Free energy of the spin-½ Kitaev–Heisenberg model on the star (3.12.12) lattice at T = 8

The infinite star (3.12.12) lattice has sites A to F in each cell (x,y). With a bare letter meaning cell 0, the bonds of type 1 are the translates of A–B, C–D and E–F; those of type 2 are the translates of A–C, B–E(−1,0) and D–F; those of type 3 are the translates of A–F(0,−1), B–C and D–E. Each site has Pauli matrices X, Y, Z, and H is the sum of 5 XᵢXⱼ + YᵢYⱼ + ZᵢZⱼ over bonds of type 1, XᵢXⱼ + 5 YᵢYⱼ + ZᵢZⱼ over bonds of type 2 and XᵢXⱼ + YᵢYⱼ + 5 ZᵢZⱼ over bonds of type 3. Bound f = −T ln tr e^(−H/T) per site.

Bounds are rounded outwards (lower ones down, upper ones up). Gaps and their scale Δ come from the printed numbers, and Δ is rounded up.

Cover the lattice with copies of a tile of N sites. The product of their Gibbs states gives Nf ≤ −T ln tr e^(−H_tile/T) + ⟨cut bonds⟩ (Gibbs–Bogoliubov). For a lower bound, put bonds related by H's symmetries in one class, and divide each coupling in the tile by the share of its class that the tiles keep. H is then the mean of that tiling's symmetric images, and as f is concave in H, Nf is at least the scaled tile's free energy.

The tile 1 = A, 2 = B, 3 = C, 4 = D, 5 = E, 6 = F has the trace e^(2.93) + e^(2.73) + e^(2.72) + e^(2.58) + e^(2.48) + … ≈ 214.84, and the cut bonds average zero, so f ≤ −7.1598. Scaling 3–4 by 3 makes the trace e^(4.54) + e^(4.18) + e^(4.17) + e^(3.84) + 2e^(3.37) + … ≈ 590.4, so f ≥ −8.5078.

Now order the sites by y, then x, then letter. Give each a shield, a few earlier sites, and let h be its bonds to earlier sites. By strong subadditivity, f is at least the mean over sites of ⟨h⟩ − T[S(site and shield) − S(shield)]. Each term alone is at least −T ln λmax(R), where R is e^(−h/T) traced over the site.
A has the earlier neighbour F(0,−1), and R = 2.462. Its shield then grows by E(−1,0), F(1,−1), F(−1,0).
B has the earlier neighbours A, E(−1,0), and R has eigenvalues 2.480, 3.013 (×2), 3.346. Its shield then grows by F(1,−1), F(−1,0).
C has the earlier neighbours B, A, and R has eigenvalues 2.480, 3.013 (×2), 3.346. Its shield then grows by F(1,−1), F(−1,0).
D has the earlier neighbour C, and R = 2.462. Its shield then grows by F(1,−1), F(−1,0), F(2,−1).
E has the earlier neighbour D, and R = 2.462. Its shield then grows by F(1,−1), F(2,−1), F(−1,0).
F has the earlier neighbours E, D, and R has eigenvalues 2.480, 3.013 (×2), 3.346. Its shield then grows by F(−1,0), F(2,−1).
So −(4/3) ln(2.462 × 3.346 × 3.346 × 2.462 × 2.462 × 3.346) gives f ≥ −8.44. The Markov entropy decomposition instead minimizes that mean over density matrices that agree wherever their images under H's symmetries overlap, with shields grown to k sites. Its gap to the best tiling's f ≤ −7.1598 is given relative to Δ = 2.21, the most that the best lower bound lets f lie below −T ln 2.
k | unknown averages | f ≥ | gap/Δ | time
1 | 7 | −7.7857 | 28% | 0.2 s
2 | 14 | −7.7738 | 28% | 0.2 s
3 | 162 | −7.7738 | 28% | 0.4 s
4 | 588 | −7.7522 | 27% | 1 s

These are some uncertified averages in the density matrices that attain those bounds, with a dash where none of them holds the sites.
average | k = 1 | k = 2 | k = 4
⟨XX⟩ on A, B | −0.444 | −0.445 | −0.439
⟨YY⟩ on A, B | −0.094 | −0.090 | −0.091
⟨XX⟩ on C, D | −0.547 | −0.549 | −0.533
⟨YY⟩ on C, D | −0.204 | −0.187 | −0.183
⟨XX⟩ on A, E(−1,0) | 0.190 | 0.059 | 0.057
⟨XX⟩ on F(0,−1), E(−1,0) | – | −0.008 | −0.008
⟨XX⟩ on D, F(1,−1) | – | 0.003 | 0.001
⟨XX⟩ on C, F(1,−1) | – | −0.004 | −0.0003

For comparison, the high-temperature series −T ln 2 − (81/4)T⁻¹ − (5/2)T⁻² + (3475/8)T⁻³ is no bound. It is set beside the bounds on f here.
T | k = 3 ≥ | tiles ≤ | series
32 | −22.810 | −22.665 | −22.803
16 | −12.315 | −12.019 | −12.260
8 | −7.774 | −7.159 | −7.267
4 | −6.278 | −5.119 | −1.204
2 | −5.902 | −4.276 | 42.161